Ground-state bootstrap of a Fermi–Pasta–Ulam–Tsingou chain with fixed ends

On the whole of ℝ³, with ħ = 1, H = ½(p_x² + p_y² + p_z²) + V and
  V = 0.5[x² + (y − x)² + (z − y)² + z²] + 0.5[x³ + (y − x)³ + (z − y)³ − z³] + 0.5[x⁴ + (y − x)⁴ + (z − y)⁴ + z⁴].
Bound the ground energy E₀ on both sides.

Bounds, including derived ones, are rounded outwards (lower ones down, upper ones up). Widths and growth factors come from the printed numbers, and keep two significant digits.

Expanded, V = x⁴ − 2x³y + 3x²y² − 2xy³ + y⁴ − 2y³z + 3y²z² − 2yz³ + z⁴ + 1.5x²y − 1.5xy² + 1.5y²z − 1.5yz² + x² − xy + y² − yz + z². The ground state is invariant under (x, y, z) → (−z, −y, −x). The partial derivatives of V are
  V_x = 4x³ − 6x²y + 6xy² − 2y³ + 3xy − 1.5y² + 2x − y
  V_y = −2x³ + 6x²y − 6xy² + 4y³ − 6y²z + 6yz² − 2z³ + 1.5x² − 3xy + 3yz − 1.5z² − x + 2y − z
  V_z = −2y³ + 6y²z − 6yz² + 4z³ + 1.5y² − 3yz − y + 2z
Stationarity, ⟨[H, O]⟩ = 0, gives
  O = xp_x: ⟨p_x²⟩ = 4⟨x⁴⟩ − 6⟨x³y⟩ + 6⟨x²y²⟩ − 2⟨xy³⟩ + 3⟨x²y⟩ − 1.5⟨xy²⟩ + 2⟨x²⟩ − ⟨xy⟩
  O = yp_y: ⟨p_y²⟩ = −2⟨x³y⟩ + 6⟨x²y²⟩ − 6⟨xy³⟩ + 4⟨y⁴⟩ − 6⟨y³z⟩ + 6⟨y²z²⟩ − 2⟨yz³⟩ + 1.5⟨x²y⟩ − 3⟨xy²⟩ + 3⟨y²z⟩ − 1.5⟨yz²⟩ − ⟨xy⟩ + 2⟨y²⟩ − ⟨yz⟩
  O = p_x: 4⟨x³⟩ − 6⟨x²y⟩ + 6⟨xy²⟩ − 2⟨y³⟩ + 3⟨xy⟩ − 1.5⟨y²⟩ + 2⟨x⟩ − ⟨y⟩ = 0
  O = xp_y − yp_x: −2⟨x⁴⟩ + 2⟨x³y⟩ − 2⟨xy³⟩ − 6⟨xy²z⟩ + 6⟨xyz²⟩ − 2⟨xz³⟩ + 2⟨y⁴⟩ + 1.5⟨x³⟩ − 3⟨x²y⟩ − 3⟨xy²⟩ + 3⟨xyz⟩ − 1.5⟨xz²⟩ + 1.5⟨y³⟩ − ⟨x²⟩ − ⟨xz⟩ + ⟨y²⟩ = 0
  O = yp_z − zp_y: 2⟨x³z⟩ − 6⟨x²yz⟩ + 6⟨xy²z⟩ − 2⟨y⁴⟩ + 2⟨y³z⟩ − 2⟨yz³⟩ + 2⟨z⁴⟩ − 1.5⟨x²z⟩ + 3⟨xyz⟩ + 1.5⟨y³⟩ − 3⟨y²z⟩ − 3⟨yz²⟩ + 1.5⟨z³⟩ + ⟨xz⟩ − ⟨y²⟩ + ⟨z²⟩ = 0
So E₀ = ⟨ε⟩, with ε = 3x⁴ − 6x³y + 9x²y² − 6xy³ + 3y⁴ − 6y³z + 9y²z² − 6yz³ + 3z⁴ + 3.75x²y − 3.75xy² + 3.75y²z − 3.75yz² + 2x² − 2xy + 2y² − 2yz + 2z².

Every state has ⟨O†O⟩ ≥ 0, and the ground state also has ⟨O†[H, O]⟩ ≥ 0, as O cannot lower its energy. For O = ∂_x + W, with a polynomial W, these are ⟨P⟩ ≥ 0 and ⟨N⟩ ≥ 0, where
  P = xV_x + W² − W_x, N = ½V_xx − 2WV_x + 0.5|∇W|², and likewise in the other variables.

From below:
  O = ∂_x − 0.1 + 1.8x − 0.5y − 0.1z + 0.2x² + 0.3xy + 0.1xz − 0.1y²: P₁ = 4.04x⁴ − 5.88x³y + 0.04x³z + 6.05x²y² + 0.06x²yz + 0.01x²z² − 2.06xy³ − 0.02xy²z + 0.01y⁴ + 0.72x³ + 3.88x²y + 0.32x²z − 2.16xy² − 0.16xyz − 0.02xz² + 0.1y³ + 0.02y²z + 5.2x² − 2.86xy − 0.38xz + 0.27y² + 0.1yz + 0.01z² − 0.76x − 0.2y − 0.08z − 1.79
  O = ∂_y − 0.6x + 1.8y − 0.6z + 0.4x² − 0.5xy + 0.5yz − 0.4z²: P₂ = 0.16x⁴ − 2.4x³y + 6.25x²y² + 0.4x²yz − 0.32x²z² − 6xy³ − 0.5xy²z + 0.4xyz² + 4y⁴ − 6y³z + 6.25y²z² − 2.4yz³ + 0.16z⁴ − 0.48x³ + 3.54x²y − 0.48x²z − 4.8xy² + 0.48xz² + 4.8y²z − 3.54yz² + 0.48z³ + 0.36x² − 3.16xy + 0.72xz + 5.24y² − 3.16yz + 0.36z² + 0.5x − 0.5z − 1.8
  O = ∂_z + 0.1 − 0.1x − 0.5y + 1.8z − 0.1xz + 0.1y² − 0.3yz − 0.2z²: P₃ = 0.01x²z² − 0.02xy²z + 0.06xyz² + 0.04xz³ + 0.01y⁴ − 2.06y³z + 6.05y²z² − 5.88yz³ + 4.04z⁴ + 0.02x²z − 0.02xy² + 0.16xyz − 0.32xz² − 0.1y³ + 2.16y²z − 3.88yz² − 0.72z³ + 0.01x² + 0.1xy − 0.38xz + 0.27y² − 2.86yz + 5.2z² + 0.08x + 0.2y + 0.76z − 1.79
  ε − 0.5P₁ − 0.5P₂ − 0.5P₃ = 0.9x⁴ − 1.86x³y − 0.02x³z + 2.85x²y² − 0.23x²yz + 0.15x²z² − 1.97xy³ + 0.27xy²z − 0.23xyz² − 0.02xz³ + 0.99y⁴ − 1.97y³z + 2.85y²z² − 1.86yz³ + 0.9z⁴ − 0.12x³ + 0.04x²y + 0.07x²z − 0.26xy² − 0.07xz² + 0.26y²z − 0.04yz² + 0.12z³ − 0.785x² + 0.96xy + 0.02xz − 0.89y² + 0.96yz − 0.785z² + 0.09x − 0.09z + 2.69
This is 2.33 plus a sum of squares, whose exact Gram matrix has size 10.
Hence E₀ ≥ 2.33.

From above:
  O = ∂_x + 3x − 0.1y − 0.1z: N₄ = −24x⁴ + 36.8x³y + 0.8x³z − 37.2x²y² − 1.2x²yz + 13.2xy³ + 1.2xy²z − 0.4y⁴ − 0.4y³z − 18x²y + 9.6xy² + 0.6xyz − 0.3y³ − 0.3y²z − 6x² + 0.4xy + 0.4xz + 2.8y² − 0.2yz + 1.5y + 5.51
  O = ∂_y − 0.1x + 3.1y − 0.1z: N₅ = −0.4x⁴ + 13.6x³y − 0.4x³z − 38.4x²y² + 1.2x²yz + 38xy³ − 2.4xy²z + 1.2xyz² − 0.4xz³ − 24.8y⁴ + 38y³z − 38.4y²z² + 13.6yz³ − 0.4z⁴ + 0.3x³ − 9.9x²y + 0.3x²z + 18.6xy² − 0.3xz² − 18.6y²z + 9.9yz² − 0.3z³ + 2.8x² + 0.6xy − 0.4xz − 6.4y² + 0.6yz + 2.8z² − 1.5x + 1.5z + 5.815
  O = ∂_z − 0.1x − 0.1y + 3z: N₆ = −0.4xy³ + 1.2xy²z − 1.2xyz² + 0.8xz³ − 0.4y⁴ + 13.2y³z − 37.2y²z² + 36.8yz³ − 24z⁴ + 0.3xy² − 0.6xyz + 0.3y³ − 9.6y²z + 18yz² − 0.2xy + 0.4xz + 2.8y² + 0.4yz − 6z² − 1.5y + 5.51
  −ε − 0.18N₄ − 0.18N₅ − 0.18N₆ − 0.04V_x + 0.04V_z = 1.392x⁴ − 3.072x³y − 0.072x³z + 4.608x²y² − 3.144xy³ − 0.072xz³ + 1.608y⁴ − 3.144y³z + 4.608y²z² − 3.072yz³ + 1.392z⁴ − 0.214x³ + 1.512x²y − 0.054x²z − 1.62xy² + 0.054xz² + 1.62y²z − 1.512yz² + 0.214z³ − 1.424x² + 1.736xy − 0.072xz − 1.736y² + 1.736yz − 1.424z² + 0.19x − 0.19z − 3.0303
This is −3.98 plus a sum of squares, whose exact Gram matrix has size 10.
Hence E₀ ≤ 3.98.

Give weight 1 to x, y and z and weight 2 to each momentum. Both conditions, for all O up to a total weight, and stationarity, for products of two such O, form a semidefinite program in the moments. Its least and greatest ⟨H⟩ bound E₀, and its duals are checked exactly. The width between the bounds is relative to the zero-point energy, E₀ − min V ≈ 2.81.

constraints | free moments | lower | upper | width | seconds
⟨V⟩ with position moments only | 18 | −0.0001 | none | — | 0.03
weight 2, without ⟨O†[H, O]⟩ ≥ 0 | 16 | 2.39 | none | — | 0.04
weight 2 (13 operators) | 24 | 2.39 | 3.61 | 0.43 | 0.05
weight 3 (32 operators) | 68 | 2.8059 | 2.841 | 0.012 | 0.4
weight 4 (71 operators) | 135 | 2.809580 | 2.80990 | 1.1×10⁻⁴ | 4
weight 5 (140 operators) | 274 | 2.80959989 | 2.80960030 | 1.5×10⁻⁷ | 48

Trial states give E₀ ≤ 3.05 (Hartree product) and E₀ ≤ 2.80959994 (24 oscillator states a variable). The bootstrap's upper bound passes the first at weight 3.

With constraints left out at weight 3, each bound's distance from the opposite end of the best interval, [2.80959989, 2.80959994], grows by the factor in brackets:

restriction | lower | upper
no O above weight 2 mixes variables | 2.67 (×38) | 3.08 (×8.6)
no O above weight 2 mixes three variables | 2.8057 (×1.1) | 2.841 (×1.0)
⟨O†[H, O]⟩ ≥ 0 only to weight 2, stationarity kept | 2.39 (×110) | 3.61 (×25)
⟨O†O⟩ only to weight 2 | 2.39 (×110) | 3.59 (×25)
no O of weight 3 acts on y | 2.62 (×51) | 3.23 (×13)

The same constraints bound other means. The further columns are uncertified.

mean of | certified at weight 3 | a loose optimum at weight 2, without ⟨O†[H, O]⟩ ≥ 0 | Hartree product state
x | [0.0210, 0.0290] | 0.030 | 0.053
x² | [0.2531, 0.2596] | 0.31 | 0.21
y² | [0.277, 0.288] | 0.35 | 0.20
xy | [0.0872, 0.0931] | 0.11 | 0 within 10⁻⁴
xz | [0.0354, 0.0414] | 0.046 | −0.0028
x⁴ | [0.185, 0.196] | 0.10 | 0.13
p_x² | [1.114, 1.132] | 0.90 | 1.19

The covariance of x and y is in [0.0872, 0.0931], so they are correlated. O = 0.78x + y + 0.78z − 0.07x² − 0.02xy + 0.02yz + 0.07z² − 0.04x³ − 0.04z³ has zero mean, ⟨O[H, O]⟩ ≤ 1.0638 and ⟨O²⟩ ≥ 0.872, so E₁ − E₀ ≤ 1.220 (diagonalization gives 1.197). The variance of x is at least 0.252, so the dipole sum rule makes its polarizability at least 4 × 0.252² ≥ 0.254.